Ground-state positivity for a compass model in a field on a triangle

Each site has a spin ½ with Pauli matrices X, Y, Z, and a string is a product of these. Without a trial state, bound ⟨O⟩ from below in every ground state, for
  (a) H = X₁X₂ + Z₁Z₃ + Y₂Y₃ − X₁ − X₂ − X₃ − 2Z₁ − 2Z₂ − 2Z₃
    O = Z₃
  (b) H = −3Z₁Z₂ − 3Y₁Y₃ − 3X₂X₃ − 2Y₁ − 2Y₂ − 2Y₃
    O = Z₁Z₂
  (c) H = −X₁X₂ − Y₁Y₃ − Z₂Z₃ − Y₁ − Y₂ − Y₃
    O = Z₂Z₃

Lower bounds are rounded down. Percentages come from the rounded numbers as printed.

(a) No operator A can lower a ground state's energy E₀, so ⟨A†[H, A]⟩ = ⟨A†(H − E₀)A⟩ ≥ 0. Write Re for the Hermitian part. Squares have nonnegative means in any state. A commutator with H has mean 0 in any eigenstate. Take
  A₁ = 7Y₃ − 5iX₃ + 3iZ₃
    [H, A₁] = −14iZ₁X₃ + 10Z₁Y₃ − 10Y₂Z₃ − 6Y₂X₃ − 14iZ₃ − 26Y₃ + 28iX₃
    Re(A₁†[H, A₁]) = −364 − 148Z₁Z₃ + 140Z₁ − 68Y₂Y₃ + 176X₃ − 30Z₁X₃ + 326Z₃
  A₂ = 12 − 10Z₃ + 10Z₁Z₃ + 7Y₂Y₃ − 8X₃ − 3Z₁ − 2iY₂X₃ − 6iY₃
    A₂†A₂ = 506 − 424Z₃ + 300Z₁Z₃ + 128Y₂Y₃ − 72X₃ − 272Z₁ − 2Z₁Y₂Y₃ − 72Z₁X₃
  i[H, Y₃]/2 = Z₁X₃ + Z₃ − 2X₃, whose mean is 0
Let W = 2Re(A₁†[H, A₁]) + A₂†A₂ + 132(i[H, Y₃]/2), and compare it with O term by term:
operator | coefficient in W | in 360·O
Z₃ | 2·326 − 424 + 132 = 360 | 360
Z₁Z₃ | 2·(−148) + 300 = 4 | 0
Z₁ | 2·140 − 272 = 8 | 0
Y₂Y₃ | 2·(−68) + 128 = −8 | 0
X₃ | 2·176 − 72 + 132·(−2) = 16 | 0
Z₁X₃ | 2·(−30) − 72 + 132 = 0 | 0
Z₁Y₂Y₃ | −2 | 0
1 | 2·(−364) + 506 = −222 | 0
So 360·O = W + 222 − 4Z₁Z₃ − 8Z₁ + 8Y₂Y₃ − 16X₃ + 2Z₁Y₂Y₃. As ⟨W⟩ ≥ 0 and no string's mean exceeds 1 in size, ⟨O⟩ ≥ (222 − 4 − 8 − 8 − 16 − 2)/360 = 23/45 ≥ 0.5111.

Numerically (uncertified) the mean is 0.704, of which the bound proves 73%.

(b) Take
  A₁ = 3Y₁ − iX₁Z₂
    [H, A₁] = 18iX₁Z₂ − 6Y₁ + 6Z₁Z₂Y₃ + 6X₁Y₂X₃ + 4Z₁Z₂ − 4X₁X₂
    Re(A₁†[H, A₁]) = −36 + 60Z₁Z₂ + 6Y₁Y₃ + 6X₂X₃ + 4Y₁ + 4Y₂
  A₂ = 6 − 3Y₁Y₃ − 3X₂X₃ − 2Y₂ + iX₁Z₂
    A₂†A₂ = 59 − 36Y₁Y₃ − 36X₂X₃ − 24Y₂ + 12Y₁Y₂Y₃ − 6Z₁Z₂Y₃ − 6X₁Y₂X₃ + 4X₁X₂
  i[H, X₁Z₂]/2 = 3Y₁ − 3Z₁Z₂Y₃ − 3X₁Y₂X₃ − 2Z₁Z₂ + 2X₁X₂, whose mean is 0
Let W = 6Re(A₁†[H, A₁]) + A₂†A₂ − 2(i[H, X₁Z₂]/2):
operator | in W | in 364·O
Z₁Z₂ | 6·60 − 2·(−2) = 364 | 364
Y₁Y₃ | 6·6 − 36 = 0 | 0
X₂X₃ | 6·6 − 36 = 0 | 0
Y₁ | 6·4 − 2·3 = 18 | 0
Y₂ | 6·4 − 24 = 0 | 0
Y₁Y₂Y₃ | 12 | 0
Z₁Z₂Y₃ | −6 − 2·(−3) = 0 | 0
X₁Y₂X₃ | −6 − 2·(−3) = 0 | 0
X₁X₂ | 4 − 2·2 = 0 | 0
1 | 6·(−36) + 59 = −157 | 0
So 364·O = W + 157 − 18Y₁ − 12Y₁Y₂Y₃. Thus ⟨O⟩ ≥ (157 − 18 − 12)/364 = 127/364 ≥ 0.3489.

Numerically the mean is 0.367, of which the bound proves 95%.

(c) Take
  A₁ = 4Y₃ − iZ₂X₃
    [H, A₁] = 2X₁Y₂X₃ + 2Y₁Z₂Z₃ + 8iZ₂X₃ − 2Y₃ − 2X₂X₃ + 2Z₂Z₃
    Re(A₁†[H, A₁]) = −16 + 2X₁X₂ + 2Y₁Y₃ + 34Z₂Z₃ + 2Y₂ + 2Y₃
  A₂ = 7Z₂Z₃ − Y₃ − 3iX₁Y₂Z₃ + 3iY₁Z₂X₃ + 3iX₂Z₃
    A₂†A₂ = 77 − 42X₁X₂ − 42Y₁Y₃ − 42Y₂ − 6X₁Y₂X₃ − 6Y₁Z₂Z₃ + 6X₂X₃ + 18Y₁Y₂Y₃
  i[H, Z₂X₃]/2 = −X₁Y₂X₃ − Y₁Z₂Z₃ + Y₃ + X₂X₃ − Z₂Z₃, whose mean is 0
Let W = 21Re(A₁†[H, A₁]) + A₂†A₂ − 6(i[H, Z₂X₃]/2):
operator | in W | in 720·O
Z₂Z₃ | 21·34 − 6·(−1) = 720 | 720
X₁X₂ | 21·2 − 42 = 0 | 0
Y₁Y₃ | 21·2 − 42 = 0 | 0
Y₂ | 21·2 − 42 = 0 | 0
Y₃ | 21·2 − 6 = 36 | 0
X₁Y₂X₃ | −6 − 6·(−1) = 0 | 0
Y₁Z₂Z₃ | −6 − 6·(−1) = 0 | 0
X₂X₃ | 6 − 6 = 0 | 0
Y₁Y₂Y₃ | 18 | 0
1 | 21·(−16) + 77 = −259 | 0
So 720·O = W + 259 − 36Y₃ − 18Y₁Y₂Y₃. Thus ⟨O⟩ ≥ (259 − 36 − 18)/720 = 41/144 ≥ 0.2847.

Numerically the mean is 0.302, of which the bound proves 94%.